Adsorbed layer on the rectangular lattice, with a hard core, V₄, V₅ and V₆

The infinite rectangular lattice consists of the integer points (x, y), with metric R² = x² + 2y². Each site has an occupation n = 0 or 1, and H = Σ V nᵢnⱼ, counting each pair once, with couplings labelled by symmetry class. No two particles may form a pair of class 1, 2 or 3. The particles model adatoms on the hollow sites of an fcc(110) face, ignoring any lower symmetry of the substrate.

class | R² | example | pairs per site
1 | 1 | (0,0) to (1,0) | 1
2 | 2 | (0,0) to (0,1) | 1
3 | 3 | (0,0) to (1,1) | 2
4 | 4 | (0,0) to (2,0) | 1
5 | 6 | (0,0) to (2,1) | 2
6 | 8 | (0,0) to (0,2) | 1

Bound the least energy per site E₀ at each coverage θ from 0 to close packing, for (V₄, V₅, V₆) = (6, −3, 4), (12, 3, 2), (8, 3, 8), (4, 1, −1) and (6, 4, −3).

With spatial averages θ = ⟨n⟩ and P = ⟨nᵢnⱼ⟩, the energy per site is E = V₄P₄ + 2V₅P₅ + V₆P₆. An inequality that holds in every state of a small cluster can be averaged over all the cluster's symmetry images. That makes it a linear constraint on these moments in any configuration, periodic or not. Below, a, b, c, … are the values on a cluster's sites, in order, and brackets give the classes of their pairs. Coexisting domains of two structures attain the chord between their points (θ, E). Kanamori's method proves a chord to be E₀ by writing E minus the chord as a sum of nonnegative terms.

For (6, −3, 4), E = 6P₄ − 6P₅ + 4P₆. A search of periodic cells suggests these structures, with moments (θ, P₄, P₅, P₆):
I: the empty lattice; (0, 0, 0, 0); E = 0
II: particles only where 2x − y ≡ 0 mod 5 (5-site cell); (1/5, 0, 1/10, 0); E = −3/5
III: particles only where x + 2y ≡ 0 mod 4 (4-site cell); (1/4, 0, 1/4, 1/4); E = −1/2

On the triangle a (0,0), b (2,1), c (0,2) [ab, bc in class 5; ac in 6], the integer N = a−b+c has ⟨N⟩ = θ and ⟨N²⟩ = 3θ − 4P₅ + 2P₆, so N(N−1) ≥ 0 gives L₁ = θ − 2P₅ + P₆ ≥ 0.
Chord I–II is exact, as E + 3θ = 3L₁ + 6P₄ + P₆ ≥ 0.
On the 5-site cluster a (0,−1), b (−1,0), c (0,0), d (1,0), e (0,1) [ab, ac, ad, bc, be, cd, ce, de excluded; bd in 4; ae in 6], N = a+b+c+d+e has ⟨N⟩ = 5θ and ⟨N²⟩ = 5θ + 2P₄ + 2P₆, so (N−1)(N−2) ≥ 0 gives L₂ = 1 − 5θ + P₄ + P₆ ≥ 0.
Chord II–III is exact, as E − (2θ − 1) = 3L₁ + L₂ + 5P₄ ≥ 0.
On the rectangle a (0,0), b (1,0), c (0,1), d (1,1) [all pairs excluded], only one particle fits, so L₃ = 1 − 4θ ≥ 0.
Also 1/4 − θ = (1/4)L₃, so III is close-packed.

So at chemical potential μ the ground state has θ = 1/5 for −3 < μ < 2. A linear program at fixed θ also bounds E₀, starting from the range that the one-site moment leaves each term alone (Fréchet's inequalities). The table gives its bound at the θ of II and III as larger clusters are admitted, and the worst gap there, relative to |E| = 3/5 of II.

θ | 1/5 | 1/4 | gap
each term alone (Fréchet) | −6/5 | −3/2 | 167%
plus L on ≤ 3 sites | −3/5 | −3/4 | 42%
plus L on ≤ 4 sites | −3/5 | −3/4 | 42%
plus L on ≤ 5 sites | −3/5 | −1/2 | 0

For (12, 3, 2), E = 12P₄ + 6P₅ + 2P₆. The candidates are:
I: θ = 0, E = 0
IV: particles only where 2x − y ≡ 0 mod 6 (6-site cell); (1/6, 0, 0, 0); E = 0
II: θ = 1/5, E = 3/5
III: θ = 1/4, E = 2

Chord I–IV is exact, as E = 12P₄ + 6P₅ + 2P₆ ≥ 0.
On a (0,0), b (1,0), c (2,0), d (0,1), e (1,1), f (2,1) [ab, ad, ae, bc, bd, be, bf, ce, cf, de, ef excluded; ac, df in 4; af, cd in 5], N = a+b+c+d+e+f has ⟨N⟩ = 6θ and ⟨N²⟩ = 6θ + 4P₄ + 4P₅, so (N−1)(N−2) ≥ 0 gives L₄ = 1 − 6θ + 2P₄ + 2P₅ ≥ 0.
Chord IV–II is exact, as E − (18θ − 3) = 3L₄ + 6P₄ + 2P₆ ≥ 0.
Chord II–III is exact, as E − (28θ − 5) = 2L₁ + 5L₄ + 2P₄ ≥ 0.
So θ = 1/6 for 0 < μ < 18 and θ = 1/5 for 18 < μ < 28. At θ = 1/4 the linear program's bound, with Fréchet's inequalities always kept, drops from 2 to 1/2 without L₄. No other single L matters there.

For (8, 3, 8), E = 8P₄ + 6P₅ + 8P₆. The candidates are:
I: θ = 0, E = 0
IV: θ = 1/6, E = 0
II: θ = 1/5, E = 3/5
V: particles only where 2x + y ≡ 0 mod 4 (4-site cell); (1/4, 1/4, 0, 0); E = 2

Chord I–IV is exact, as E = 8P₄ + 6P₅ + 8P₆ ≥ 0.
Chord IV–II is exact, as E − (18θ − 3) = 3L₄ + 2P₄ + 8P₆ ≥ 0.
Chord II–V is exact, as E − (28θ − 5) = 2L₂ + 3L₄ + 6P₆ ≥ 0.
So θ = 1/6 for 0 < μ < 18 and θ = 1/5 for 18 < μ < 28. At θ = 1/4 the linear program's bound drops from 2 to 7/4 without L₂. No other single L matters there.

For (4, 1, −1), E = 4P₄ + 2P₅ − P₆. The candidates are:
I: θ = 0, E = 0
VI: particles only where 2x + 3y ≡ 0 mod 6 (6-site cell); (1/6, 0, 0, 1/6); E = −1/6
III: θ = 1/4, E = 1/4

On (0,0), (0,2) [in class 6], L₅ = ⟨b(1−a)⟩ = θ − P₆ ≥ 0.
Chord I–VI is exact, as E + θ = L₅ + 4P₄ + 2P₅ ≥ 0.
Chord VI–III is exact, as E − (5θ − 1) = L₄ + L₅ + 2P₄ ≥ 0.
So θ = 1/6 for −1 < μ < 5. At θ = 1/4 the linear program's bound drops from 1/4 to −1/4 without L₄. No other single L matters there.

For (6, 4, −3), E = 6P₄ + 8P₅ − 3P₆. The candidates are:
I: θ = 0, E = 0
VI: θ = 1/6, E = −1/2
VII: particles only at (0,0), with periods (2,0), (0,2) (4-site cell); (1/4, 1/4, 0, 1/4); E = 3/4

Chord I–VI is exact, as E + 3θ = 3L₅ + 6P₄ + 8P₅ ≥ 0.
Chord VI–VII is exact, as E − (15θ − 3) = 3L₄ + 3L₅ + 2P₅ ≥ 0.
So θ = 1/6 for −3 < μ < 15. At θ = 1/4 the linear program's bound drops from 3/4 to −3/4 without L₄. No other single L matters there.

The searches whose results were kept took 0.02 s, with candidate clusters and inequalities already listed.